Five spins coupled to one boson mode

X and Z are Pauli matrices, a string is a product of them, and a annihilates a boson. Enclose the lowest eigenvalue E₀ of
  (a) H = −Z₁Z₄ − 2Z₄Z₅ − 3X₁ − 4X₂ − 3X₃ − 2X₄ − X₅ + a†a + (a + a†)(Z₁ + 2Z₂ + Z₃)
  (b) H = Z₁Z₄ + Z₄Z₅ − 4X₁ − 3X₂ − 2X₃ − 4X₄ − 3X₅ + a†a + (a + a†)(Z₁ + Z₂ + 2Z₃)
  (c) H = −2Z₁Z₄ + Z₄Z₅ − 3X₁ − 3X₂ − 2X₃ − 2X₄ − 4X₅ + 4a†a + (a + a†)(Z₁ + Z₂ + Z₃)
  (d) H = −2Z₁Z₄ + Z₄Z₅ − 3X₁ − X₂ − 3X₃ − X₄ − 3X₅ + a†a + (a + a†)(Z₁ + Z₂ + Z₃)

Bounds are rounded outwards (lower ones down, upper ones up). Percentages come from the rounded numbers as printed.

(a) A mode of frequency ω that couples to a spin operator Q has ωa†a + (a + a†)Q = ω(a + Q/ω)†(a + Q/ω) − Q²/ω. The first term is nonnegative, and is dropped. Here Q²/ω is
  (Z₁ + 2Z₂ + Z₃)²/1 = 6 + 4Z₁Z₂ + 2Z₁Z₃ + 4Z₂Z₃, for a
so H ≥ −6 + K, with K = −Z₁Z₄ − 2Z₄Z₅ − 3X₁ − 4X₂ − 3X₃ − 2X₄ − X₅ − 4Z₁Z₂ − 2Z₁Z₃ − 4Z₂Z₃. On any set of mutually anticommuting strings P, Σ⟨P⟩² ≤ 1, because the operator Σ⟨P⟩P has the mean Σ⟨P⟩² and squares to that same number. These inequalities can be added with weights. The weighted sets
  3 × {X₁, Z₁Z₂}
  1 × {X₂, Z₁Z₂}
  2 × {X₃, Z₁Z₃}
  3 × {X₂, Z₂Z₃}
  1 × {X₃, Z₂Z₃}
  1 × {Z₁Z₄, X₄}
  1 × {Z₄Z₅, X₄}
  1 × {Z₄Z₅, X₅}
add up to ⟨Z₁Z₄⟩² + 2⟨Z₄Z₅⟩² + 3⟨X₁⟩² + 4⟨X₂⟩² + 3⟨X₃⟩² + 2⟨X₄⟩² + ⟨X₅⟩² + 4⟨Z₁Z₂⟩² + 2⟨Z₁Z₃⟩² + 4⟨Z₂Z₃⟩² ≤ 13. By Cauchy–Schwarz, with each squared coupling divided by its coefficient in that sum,
  ⟨K⟩² ≤ 13·(1 + 4/2 + 9/3 + 16/4 + 9/3 + 4/2 + 1 + 16/4 + 4/2 + 16/4) = 338,
so E₀ ≥ −6 − 13√2 ≥ −24.3848.

For an upper bound, give the spins (⟨Z⟩, ⟨X⟩) = (0.96, 0.28), (0.96, 0.28), (0.96, 0.28), (0.8, 0.6), (0.8, 0.6), so that ⟨Q⟩ is 3.84 for a. A coherent state with a = −⟨Q⟩/ω adds −⟨Q⟩²/ω, and ⟨H⟩ = −0.96·0.8 − 2·0.8·0.8 − 3·0.28 − 4·0.28 − 3·0.28 − 2·0.6 − 0.6 − 14.7456 = −21.3936.

Hence −24.3848 ≤ E₀ ≤ −21.3936, a gap of 14% of the trial energy's depth below the mean over all spin states with no bosons (at 0). Numerically (uncertified) E₀ ≈ −21.6037, so the lower bound has 93% of the slack.

(b) Here Q²/ω is
  (Z₁ + Z₂ + 2Z₃)²/1 = 6 + 2Z₁Z₂ + 4Z₁Z₃ + 4Z₂Z₃, for a
so H ≥ −6 + K, with K = Z₁Z₄ + Z₄Z₅ − 4X₁ − 3X₂ − 2X₃ − 4X₄ − 3X₅ − 2Z₁Z₂ − 4Z₁Z₃ − 4Z₂Z₃. The weighted sets
  4 × {X₁, Z₁Z₂}
  4 × {X₁, Z₁Z₃}
  3 × {X₃, Z₁Z₃}
  6 × {X₂, Z₂Z₃}
  1 × {X₃, Z₂Z₃}
  5 × {Z₁Z₄, X₄}
  1 × {Z₄Z₅, X₄}
  4 × {Z₄Z₅, X₅}
add up to 5⟨Z₁Z₄⟩² + 5⟨Z₄Z₅⟩² + 8⟨X₁⟩² + 6⟨X₂⟩² + 4⟨X₃⟩² + 6⟨X₄⟩² + 4⟨X₅⟩² + 4⟨Z₁Z₂⟩² + 7⟨Z₁Z₃⟩² + 7⟨Z₂Z₃⟩² ≤ 28. By Cauchy–Schwarz,
  ⟨K⟩² ≤ 28·(1/5 + 1/5 + 16/8 + 9/6 + 4/4 + 16/6 + 9/4 + 4/4 + 16/7 + 16/7) = 6463/15,
so E₀ ≥ −26.7574.

For an upper bound, give the spins (⟨Z⟩, ⟨X⟩) = (−0.8, 0.6), (−0.96, 0.28), (−1, 0), (0.28, 0.96), (0, 1), so that ⟨Q⟩ is −3.76 for a. Then ⟨H⟩ = (−0.8)·0.28 − 4·0.6 − 3·0.28 − 4·0.96 − 3 − 14.1376 = −24.4416.

Hence −26.7574 ≤ E₀ ≤ −24.4416, a gap of 9.5% of the trial energy's depth below the mean over all spin states with no bosons (at 0). Numerically E₀ ≈ −24.8528, so the lower bound has 82% of the slack.

(c) Here Q²/ω is
  (Z₁ + Z₂ + Z₃)²/4 = 3/4 + (1/2)Z₁Z₂ + (1/2)Z₁Z₃ + (1/2)Z₂Z₃, for a
so H ≥ −3/4 + K, with K = −2Z₁Z₄ + Z₄Z₅ − 3X₁ − 3X₂ − 2X₃ − 2X₄ − 4X₅ − (1/2)Z₁Z₂ − (1/2)Z₁Z₃ − (1/2)Z₂Z₃. The weighted sets
  2 × {X₂, Z₁Z₂}
  2 × {X₃, Z₁Z₃}
  1 × {X₂, Z₂Z₃}
  3 × {Z₁Z₄, X₁}
  2 × {Z₁Z₄, X₄}
  4 × {Z₄Z₅, X₅}
add up to 5⟨Z₁Z₄⟩² + 4⟨Z₄Z₅⟩² + 3⟨X₁⟩² + 3⟨X₂⟩² + 2⟨X₃⟩² + 2⟨X₄⟩² + 4⟨X₅⟩² + 2⟨Z₁Z₂⟩² + 2⟨Z₁Z₃⟩² + ⟨Z₂Z₃⟩² ≤ 14. By Cauchy–Schwarz,
  ⟨K⟩² ≤ 14·(4/5 + 1/4 + 9/3 + 9/3 + 4/2 + 4/2 + 16/4 + (1/4)/2 + (1/4)/2 + (1/4)/1) = 2177/10,
so E₀ ≥ −15.5047.

For an upper bound, give the spins (⟨Z⟩, ⟨X⟩) = (0.28, 0.96), (0, 1), (0, 1), (0.28, 0.96), (0, 1), so that ⟨Q⟩ is 0.28 for a. Then ⟨H⟩ = −2·0.28·0.28 − 3·0.96 − 3 − 2 − 2·0.96 − 4 − 0.25·0.0784 = −13.9764.

Hence −15.5047 ≤ E₀ ≤ −13.9764, a gap of 11% of the trial energy's depth below the mean over all spin states with no bosons (at 0). Numerically E₀ ≈ −14.8673, so the upper bound has 58% of the slack.

(d) Here Q²/ω is
  (Z₁ + Z₂ + Z₃)²/1 = 3 + 2Z₁Z₂ + 2Z₁Z₃ + 2Z₂Z₃, for a
so H ≥ −3 + K, with K = −2Z₁Z₄ + Z₄Z₅ − 3X₁ − X₂ − 3X₃ − X₄ − 3X₅ − 2Z₁Z₂ − 2Z₁Z₃ − 2Z₂Z₃. The weighted sets
  2 × {X₁, Z₁Z₂}
  2 × {X₃, Z₁Z₃}
  1 × {X₂, Z₂Z₃}
  1 × {X₃, Z₂Z₃}
  1 × {Z₁Z₄, X₁}
  1 × {Z₁Z₄, X₄}
  2 × {Z₄Z₅, X₅}
add up to 2⟨Z₁Z₄⟩² + 2⟨Z₄Z₅⟩² + 3⟨X₁⟩² + ⟨X₂⟩² + 3⟨X₃⟩² + ⟨X₄⟩² + 2⟨X₅⟩² + 2⟨Z₁Z₂⟩² + 2⟨Z₁Z₃⟩² + 2⟨Z₂Z₃⟩² ≤ 10. By Cauchy–Schwarz,
  ⟨K⟩² ≤ 10·(4/2 + 1/2 + 9/3 + 1 + 9/3 + 1 + 9/2 + 4/2 + 4/2 + 4/2) = 210,
so E₀ ≥ −3 − √210 ≥ −17.4914.

For an upper bound, give the spins (⟨Z⟩, ⟨X⟩) = (0.96, 0.28), (0.96, 0.28), (0.8, 0.6), (0.96, 0.28), (−0.28, 0.96), so that ⟨Q⟩ is 2.72 for a. Then ⟨H⟩ = −2·0.96·0.96 + 0.96·(−0.28) − 3·0.28 − 0.28 − 3·0.6 − 0.28 − 3·0.96 − 7.3984 = −15.5904.

Hence −17.4914 ≤ E₀ ≤ −15.5904, a gap of 12% of the trial energy's depth below the mean over all spin states with no bosons (at 0). Numerically E₀ ≈ −15.8131, so the lower bound has 88% of the slack.